Raising a 2-RDM bound without knowing the answer: 5 electrons in 5 orbitals of the radical CC(=[N])O with its C2–N bond stretched to 2.45 Å

The radical C₂H₄NO (SMILES CC(=[N])O, with its heavy atoms numbered from the left), with its C2–N bond stretched from 1.23 to 2.45 Å. Its heavy atoms lie in the xy plane. We keep 5 electrons in 5 localized ROHF/6-31G orbitals of the doublet, and freeze the other 26. Filled in the mean field: 1 = sp(C2), 2 = pz(N). Half filled: 3 = p(N). Empty: 4 = pz(C2), 5 = p′(N).

H = Σ h_pq E_pq + ½ Σ (pq|rs)(E_pq E_rs − δ_qr E_ps), where E_pq = a_p†a_q + b_p†b_q, and a and b annihilate up and down electrons. Our bounds are for this finite model, defined by these rounded integrals, with h_pq = h_qp, (pq|rs) = (qp|rs) = (rs|pq) and all others zero. All energies are in millihartree.
h11 = −1949, h22 = −2190, h33 = −2215, h44 = −1404, h55 = −2216, h15 = 149, h24 = 41
(11|11) = 633, (11|22) = 275, (11|33) = 275, (11|44) = 513, (11|55) = 331, (22|22) = 667, (22|33) = 611, (22|44) = 204, (22|55) = 605, (33|33) = 693, (33|44) = 202, (33|55) = 617, (44|44) = 578, (44|55) = 244, (55|55) = 682
(12|12) = 3, (13|13) = 3, (14|14) = 68, (15|15) = 54, (23|23) = 34, (24|24) = 4, (25|25) = 33, (35|35) = 34, (45|45) = 6
(11|15) = 93, (11|24) = 14, (22|15) = −84, (22|24) = −34, (33|15) = −87, (33|24) = −30, (33|35) = −1, (44|15) = 88, (44|24) = 19, (55|15) = −86, (55|24) = −27
(12|14) = 6, (12|25) = −8, (12|45) = 2, (13|35) = −8, (14|25) = −1, (14|45) = 19, (15|24) = 11, (23|34) = −3, (25|45) = −2

We want a good lower bound on the energy E of the lowest doublet, and will compare with a trial state only at the end. The variational 2-RDM (two-electron reduced density matrix) lower bound, or bootstrap, is a semidefinite program. Its unknowns are the one- and two-body moments (expectation values), and it minimizes ⟨H⟩ under conditions that the true state meets. The moments that it finds, the minimizer, need not be those of any state. They can be taken real, and averaged over spin rotations and the changes of orbitals' signs that leave H unchanged. For an open shell, averaging over rotations makes the program smaller but the bound weaker. We start with the sum rules ⟨N⟩ = 5, ⟨E_pq N⟩ = 5⟨E_pq⟩ and ⟨S²⟩ = ¾, and with ⟨O†O⟩ ≥ 0 for every O that removes two electrons (the P condition), adds two (Q) or moves one (G). At each step we try further conditions, going on to larger ones, up to a limit, if none gains much. We shortlist them by their results, and from that list keep the cheapest that gains at least two thirds as much as the best.

For orbital 1, say, α1 = a1†a1, β1 = b1†b1, α1′ = 1 − α1, n1 = E11, m1 = 2 − n1, q1 = n1 − 1, S1 is its spin, and z1, s1 and d1 project on zero, single and double occupation. Numbers are computed in floating point unless they are called proved. Proved bounds are rounded outwards. Unproved energies and gains can be off by 1 in their last digit, as we round them so that they add up. Working uses the printed numbers, an expectation value given without working uses the unrounded moments, and a 0 may be a small number rounded.

Step 1. P, Q and G give −6430.917. We show a few of the moments, rounded, in units of 10⁻⁴.
moment | meaning | minimizer
n5 | electrons in p′(N) | 6863
n4 | electrons in pz(C2) | 4684
m1 | holes in sp(C2) | 3722
m1n5 | holes in sp(C2) times electrons in p′(N) | 5058
m1n4 | holes in sp(C2) times electrons in pz(C2) | 4080
n4n5 | electrons in pz(C2) times electrons in p′(N) | 3992
S2·S4 | spin correlation of pz(N) and pz(C2) | −2961
S3·S4 | spin correlation of p(N) and pz(C2) | −2882
S4·S5 | spin correlation of pz(C2) and p′(N) | −2157
E51E42 | electrons from sp(C2) to p′(N) and from pz(N) to pz(C2) | −3411
E51 | an electron from sp(C2) to p′(N) | −2718
E51² | a pair from sp(C2) to p′(N) | −2224

Erdahl's T1 condition is ⟨O†O + OO†⟩ ≥ 0 for any sum O of products of three annihilators. The three-body terms cancel. T2 is like T1, but for products of a creator followed by two annihilators. The negative eigenvalues of the whole T1 matrix, over spin orbitals, add up to −11168 in those units, with most weight on products of the orbitals 145 (28%), 124 (17%), 335 (8%) and 224 (7%). Those of T2 add up to −35726, led by 3†14 (10%), 4†24 (7%), 4†34 (7%) and 1†15 (6%).

To find the numbered tests, we scan thousands of simple inequalities at the minimizer, and pick a few that it breaks, favouring short ones with a large estimated gain.

(1) The spin of pz(C2) can't pair fully with pz(N), p(N) and p′(N) at once. They have spin j ≤ 3/2, and its product with a spin ½ is at least −(j + 1)/2. So S4·(S2 + S3 + S5) ≥ −(5/4) s4.
⟨(5/4) s4 + S2·S4 + S3·S4 + S4·S5⟩ = (5/4)(4398) + (−2961) + (−2882) + (−2157) = −2502.5, which is impossible.

(2) Let T = S1 + S4, the spin of sp(C2) and pz(C2), and R = S − T. They must couple to spin ½, so T·S = ½(S² + T² − R²) is 0 if T² = 0, and otherwise has these ranges: T² = ¾, −¼ to ¾; T² = 2, −½ to 1. So T² + 3 T·S ≥ 0.
⟨T²⟩ = ⟨¾ s1 + ¾ s4 + 2 S1·S4⟩ = ¾(2807) + ¾(4398) + 2(798) ≈ 7000
⟨T·R⟩ = ⟨S1·S2 + S1·S3 + S1·S5 + S2·S4 + S3·S4 + S4·S5⟩ = −1776 + (−1802) + (−1784) + (−2961) + (−2882) + (−2157) = −13362
With T·S = T² + T·R, ⟨T² + 3 T·S⟩ = ⟨4 T² + 3 T·R⟩ = 4(7000) + 3(−13362) = −12086, which is impossible.

Braces limit O to some orbitals. Three sets in braces give the orbitals for each of O's three factors. Doublet or quartet limits O to that spin. We can ask that a few orbitals have a positive reduced density matrix, with only the electron numbers and spins that the other orbitals can complete. Its higher moments are new unknowns, shared with any other condition on those orbitals. The Brillouin conditions are ⟨[H, E_pq]⟩ = 0, which holds in any eigenstate.
A condition's cost is its number of Lagrange multipliers: one for an equation or inequality, and r(r + 1)/2 for each spin block with r rows, which makes 1000 for P, Q and G. Its least eigenvalue is that of its matrix at the current minimizer, in the moments' units, with a row for each distinct product of operators. Its gain is the rise in the bound when we add it and solve again. A density matrix has a row for each allowed state. Higher moments are chosen to make the least eigenvalue as large as possible, even where kept conditions share them.
To search for good orbitals for a type of condition, we estimate the gains of many choices, solve with up to three of the most promising, and list the best. Other candidates may just take the orbitals of a numbered test. In all we solve with 16 conditions, and list 9.
condition | cost | least eigenvalue | gain
(1) alone | 1 | – | 6.519
(2) alone | 1 | – | 12.865
T1 on {3,5} | 3 | −253 | 0.289
(2) for every choice of orbitals | 10 | – | 12.865
Brillouin conditions | 10 | – | 0.000
density matrix of {1,4} | 15 | −48 | 0.669
(1) for every choice of orbitals | 20 | – | 14.388
quartet T2 on {1,4,5} | 45 | −344 | 2.296
T2 on {1,2,3,5}†{1}{4} | 46 | −442 | 5.018
Nothing comes from the Brillouin conditions, since P, Q and G are the same in any orbitals, so that no rotation of the minimizer can lower its energy. We keep (2) alone, and the bound rises to −6418.052.

Step 2. The unit is now 10⁻³. From here on we mostly pick moments that have changed a lot, or that a test below depends on.
moment | meaning | last minimizer | minimizer
q2 | excess electrons in pz(N) | 123 | 364
s2 | pz(N) singly occupied | 872 | 589
m1n5 | holes in sp(C2) times electrons in p′(N) | 506 | 542
S1·S4 | spin correlation of sp(C2) and pz(C2) | 80 | 90
E51E42 | electrons from sp(C2) to p′(N) and from pz(N) to pz(C2) | −341 | −712

The negative eigenvalues of T1 add up to −964, led by 235 (12%), 145 (8%), 135 (8%) and 144 (7%). Those of T2 add up to −3970, led by 3†14 (5%), 4†35 (5%), 2†14 (4%) and 2†15 (4%).

(3) X = n5 − m1, the electrons in sp(C2) and p′(N) less 2, takes integer values, so X² ≥ X.
⟨X⟩ = ⟨n5 − m1⟩ = 482 − 400 = 82
⟨X²⟩ = ⟨m1 + n5 + 2 z1 + 2 d5 − 2 m1n5⟩ = 400 + 482 + 2(39) + 2(72) − 2(542) = 20
⟨½X(X − 1)⟩ = ½(20) − ½(82) = −31, which is impossible.

(4) The spin of pz(C2) can couple to sp(C2) only while that holds one electron, and S1·S4 is −¾ in a singlet and ¼ in a triplet. So S1·S4 ≤ ¼ s1.
⟨¼ s1 − S1·S4⟩ = ¼(321) − 90 = −9.75, which is impossible.

T2′ extends T2 by letting each of its two squares add its own single annihilators, on any of the same orbitals, to O.
We solve with 29 conditions, and list 12.
condition | cost | least eigenvalue | gain
(3) alone | 1 | – | 0.330
(3) for every choice of orbitals | 10 | – | 0.330
density matrix of {1,4} | 15 | −4.8 | 0.982
T2 on {3}†{1}{1,2,4,5} | 34 | −48 | 2.309
T1 on {1,4,5} | 37 | −26 | 3.088
quartet T2 on {1,2,5} | 45 | −18 | 0.262
T2′ on {1,3} | 81 | −19 | 0.177
T2 on {1,3,5}†{1}{2,4} | 99 | −48 | 2.118
T1 on {1,2,4,5} | 220 | −55 | 7.589
T2′ on {1,4}†{1,4}{4,5} | 231 | −20 | 3.077
density matrices of {1,2,5}, {1,3,5} and {1,4,5} | 309 | −5.1 | 11.809
T2 on {1,2,3,4,5}†{1}{2,4,5} | 585 | −48 | 4.137
The last addition has raised the gain of the density matrix of {1,4} from 0.669 to 0.982. We keep the density matrices of {1,2,5}, {1,3,5} and {1,4,5}, and the bound rises to −6406.243.

Step 3.
moment | meaning | last minimizer | minimizer
S1·S2 | spin correlation of sp(C2) and pz(N) | −128 | −157
S1·S3 | spin correlation of sp(C2) and p(N) | −131 | −149
S3·S4 | spin correlation of p(N) and pz(C2) | −235 | −198
S4·S5 | spin correlation of pz(C2) and p′(N) | −117 | −161
E41E45 | electrons from sp(C2) to pz(C2) and from p′(N) to pz(C2) | 26 | 1

The negative eigenvalues of T1 add up to −336, led by 235 (14%), 124 (12%), 234 (12%) and 134 (8%). Those of T2 add up to −1449, led by 2†14 (8%), 5†14 (6%), 4†25 (5%) and 1†15 (4%).

(5) While sp(C2) holds one electron, the other orbitals have spin 0 or 1, to make ½ in all. Then S1·S = ½(S² + S1² − (S − S1)²) is ¾ or −¼. So S1·S ≥ −¼ s1.
⟨S1·S⟩ = ⟨¾ s1 + S1·S2 + S1·S3 + S1·S4 + S1·S5⟩ = ¾(366) + (−157) + (−149) + 89 + (−195) = −137.5
⟨¼ s1 + S1·S⟩ = ¼(366) + (−137.5) = −46, which is impossible.

We solve with 21 conditions, and list 11.
condition | cost | least eigenvalue | gain
(5) alone | 1 | – | 0.255
(5) for every choice of orbitals | 5 | – | 2.661
quartet T2 on {1,2,3} | 45 | 52 | 0.000
density matrix of {1,2,4} | 103 | −2.1 | 1.325
T1 on {1,2,4,5} | 220 | −42 | 2.036
T2 on {1,2,3,4,5}†{1,2}{1,4} | 750 | −33 | 0.894
density matrix of {1,2,3,4} | 750 | −1.3 | 2.884
all of T1 | 875 | −42 | 2.986
quartet T2 | 1275 | −38 | 2.218
T2 on {1,2,3,5}†{1,4,5}{1,2,4,5} | 2130 | −41 | 1.299
T2′ on {1,2,4,5} | 2928 | −62 | 2.198
We keep (5) for every choice of orbitals, and the bound rises to −6403.582.

Step 4. The unit is now 10⁻⁴.
moment | meaning | last minimizer | minimizer
q2 | excess electrons in pz(N) | 3335 | 3889
q3 | excess electrons in p(N) | 456 | 727
S1·S3 | spin correlation of sp(C2) and p(N) | −1493 | −1056
S3·S4 | spin correlation of p(N) and pz(C2) | −1978 | −1423
E52² | a pair from pz(N) to p′(N) | −1737 | −2043

The negative eigenvalues of T1 add up to −3108, led by 234 (16%), 235 (16%), 124 (11%) and 144 (8%). Those of T2 add up to −11911, led by 2†14 (9%), 5†14 (8%), 4†24 (6%) and 4†25 (5%).

(6) This tests the spins and occupations of pz(N), p(N) and p′(N) with the T1 operators u = a2b3a5 and v = b2a3a5, writing (u,v) for ⟨u†v + vu†⟩.
(u,u) = ⟨α2β3α5 + α2′β3′α5′⟩ = ⟨1 − α2 − β3 − α5 + α2β3 + α2α5 + β3α5⟩ = 10000 − 6945 − 5363 − 2179 + 3181 + 1220 + 822 = 736
(v,v) = ⟨β2α3α5 + β2′α3′α5′⟩ = ⟨1 − β2 − α3 − α5 + β2α3 + β2α5 + α3α5⟩ = 10000 − 6945 − 5363 − 2179 + 3181 + 755 + 1210 = 659
(u,v) = ⟨−a2†b3†b2a3⟩ = 863
For O = u − v, (O,O) = 736 + 659 − 2(863) = −331, which is impossible.

condition | cost | least eigenvalue | gain
(6) with any coefficients | 3 | −167 | 0.274
(6) for every choice of orbitals | 30 | – | 0.271
all of T1 | 875 | −343 | 3.182
quartet T2 | 1275 | −295 | 1.838
T2 on {1,2,3,4,5}†{2,3,4}{1,3,4,5} | 6085 | −444 | 2.524
We keep all of T1, and the bound rises to −6400.400.

Step 5.
moment | meaning | last minimizer | minimizer
q3 | excess electrons in p(N) | 727 | 363
s3 | p(N) singly occupied | 8974 | 9515
S2·S3 | spin correlation of pz(N) and p(N) | 1295 | 1101
E52² | a pair from pz(N) to p′(N) | −2043 | −2459
E51E24 | electrons from sp(C2) to p′(N) and from pz(C2) to pz(N) | 856 | 119

The negative eigenvalues of T2 add up to −1083, led by 5†14 (15%), 1†15 (14%), 2†14 (11%) and 5†15 (6%).

Three-positivity is ⟨O†O⟩ ≥ 0 for every O with terms of degree one and three, with the three-body moments as new unknowns.
We solve with 6 conditions, and list 4.
condition | cost | least eigenvalue | gain
three-positivity on {1,2,4} | 1094 | 2.0 | 0.001
quartet T2 | 1275 | −54 | 0.446
T2 on {1,2,3,4,5}†{2,3,4}{1,3,4,5} | 6085 | −44 | 0.243
all of T2′ | 10455 | −184 | 1.680
The last addition has cut the gain of T2 on {1,2,3,4,5}†{2,3,4}{1,3,4,5} from 2.524 to 0.243. We keep all of T2′, and the bound rises to −6398.720.

We stop here, as the conditions' gains have become small next to their total so far.

How much is still missing? The bound has risen by 32.197, while the sum of T2's negative eigenvalues, in units of 10⁻⁴, has gone from −35726 to 0. But that sum can't see what T2 itself misses, so a small one doesn't mean a small gap. To know, we need an upper bound.
A configuration lists the number of electrons in each orbital. The upper bound comes from a trial state, here the lowest doublet eigenvector, at −6397.189. Its main configurations, with their weights rounded down, are 22100 51.4%, 11111 31.1%, 21110 11.7%, 20102 3.6%, 12101 0.83%, 02120 0.52%. So the gap was 33.728 and is now 1.531, with 95% of it closed.

These five additions cost 11645. Leaving out each addition in turn would lose 0.000, 0.575, 1.884, 0.143 and 1.680. So (2) could now be dropped. For comparison, P, Q and G would leave 16.110 with all of T1 at a cost of 875, or 5.352 with all of T2′ at a cost of 10455.

For the member of the multiplet with Sz = S, which S₊ annihilates, instead of the average over rotations, P, Q and G alone would cost 2795 and leave an energy gap of 14.299.

For the conditions that we kept, the Lagrange multipliers write H as a constant plus terms with nonnegative expectation values (a sum-of-squares certificate, too long to print). Rounding them and the trial state, checking in exact arithmetic and rounding the result outwards proves −6398.720 ≤ E ≤ −6397.188.
Evaluating the certificate in the trial state shows where the remaining gap is, rounded so as to add up: 0.006 in P, 0.046 in Q, 0.311 in G, 0.097 in the density matrices of {1,2,5}, {1,3,5} and {1,4,5}, 0.308 in (5) for every choice of orbitals, 0.100 in all of T1 and 0.663 in all of T2′. The other condition has under 0.001.